Free energy of the spin-½ XXZ model on the kagome lattice at T = 12

The infinite kagome lattice has sites A, B and C in each cell (x,y). The bonds are A–B, A–B(−1,0), A–C, A–C(0,−1), B–C, B–C(1,−1) and their translates, where a bare letter means cell 0. Each site has Pauli matrices X, Y, Z, and H is the sum of −XᵢXⱼ − YᵢYⱼ − 4 ZᵢZⱼ over bonds. Bound f = −T ln tr e^(−H/T) per site.

Bounds are rounded outwards (lower ones down, upper ones up). Gaps and their scale Δ come from the printed numbers, and Δ is rounded up.

Cover the lattice with copies of a tile of N sites. The product of their Gibbs states gives Nf ≤ −T ln tr e^(−H_tile/T) + ⟨cut bonds⟩ (Gibbs–Bogoliubov). For a lower bound, put bonds related by H's symmetries in one class, and divide each coupling in the tile by the share of its class that the tiles keep. H is then the mean of that tiling's symmetric images, and as f is concave in H, Nf is at least the scaled tile's free energy.

The tile 1 = A, 2 = B, 3 = C has these levels, with Sᶻ = ΣZᵢ/2.
Sᶻ = ±1/2: on ↑↑↓, ↑↓↑, ↓↑↑, [4, −2, −2; −2, 4, −2; −2, −2, 4] gives 0, 6 (×2)
Sᶻ = ±3/2: −12
The trace is 2e^(1) + 2 + 4e^(−1/2) ≈ 9.8627, and the cut bonds average zero, so f ≤ −9.1550. Scaling 1–2, 1–3, 2–3 by 2 makes the trace 2e^(2) + 2 + 4e^(−1) ≈ 18.2496, so f ≥ −11.6166.

These are the bounds from the most compact tiles found, with times that leave out that search.
N | bonds kept | f ≥ | f ≤ | time
3 | 3 of 6 | −11.6166 | −9.1550 | 0.02 s
6 | 7 of 12 | −11.0958 | −9.2707 | 0.03 s
9 | 12 of 18 | −10.8273 | −9.4280 | 0.1 s
12 | 18 of 24 | −10.5720 | −9.5690 | 3 s

Now order the sites by y, then x, then letter. Give each a shield, a few earlier sites, and let h be its bonds to earlier sites. By strong subadditivity, f is at least the mean over sites of ⟨h⟩ − T[S(site and shield) − S(shield)]. Each term alone is at least −T ln λmax(R), where R is e^(−h/T) traced over the site.
A has the earlier neighbours B(−1,0), C(0,−1), and R has eigenvalues 2.000, 2.045, 2.479 (×2). Its shield then grows by C(1,−1), C(−1,0), C(2,−1).
B has the earlier neighbours A, C(1,−1), and R has eigenvalues 2.000, 2.045, 2.479 (×2). Its shield then grows by C(2,−1), C(−1,0), C(3,−1).
C has the earlier neighbours B, A, and R has eigenvalues 2.000, 2.045, 2.479 (×2). Its shield then grows by C(−1,0), C(2,−1), C(−2,0).
So −4 ln(2.479 × 2.479 × 2.479) gives f ≥ −10.90. The Markov entropy decomposition instead minimizes that mean over density matrices that agree wherever their images under H's symmetries overlap, with shields grown to k sites. Its gap to the best tiling's f ≤ −9.5690 is given relative to Δ = 1.71, the most that the best lower bound lets f lie below −T ln 2.
k | unknown averages | f ≥ | gap/Δ | time
2 | 4 | −10.4079 | 49% | 0.2 s
3 | 32 | −10.0823 | 30% | 0.3 s
4 | 137 | −10.0334 | 27% | 0.6 s
5 | 652 | −10.0182 | 26% | 4 s

These are some uncertified averages in the density matrices that attain those bounds, with a dash where none of them holds the sites.
average | k = 2 | k = 3 | k = 5
⟨XX⟩ on A, B | 0.034 | 0.042 | 0.047
⟨ZZ⟩ on A, B | 0.527 | 0.462 | 0.430
⟨ZZ⟩ on A, C(1,−1) | 0.973 | 0.328 | 0.242
⟨ZZ⟩ on B(−1,0), C(1,−1) | – | 0.431 | 0.178
⟨ZZ⟩ on C(0,−1), C(1,−1) | – | 0.291 | 0.187
⟨ZZ⟩ on A, C(2,−1) | – | 0.920 | 0.177

With translations as the only lattice symmetry, k = 4 gives −10.0787. For comparison, the high-temperature series −T ln 2 − 18T⁻¹ − 36T⁻² + 125T⁻³ is no bound. It is set beside the bounds on f here.
T | k = 4 ≥ | tiles ≤ | series
48 | −33.662 | −33.563 | −33.661
24 | −17.441 | −17.237 | −17.439
12 | −10.034 | −9.569 | −9.995
6 | −8.065 | −6.695 | −7.580
3 | −8.001 | −6.182 | −7.450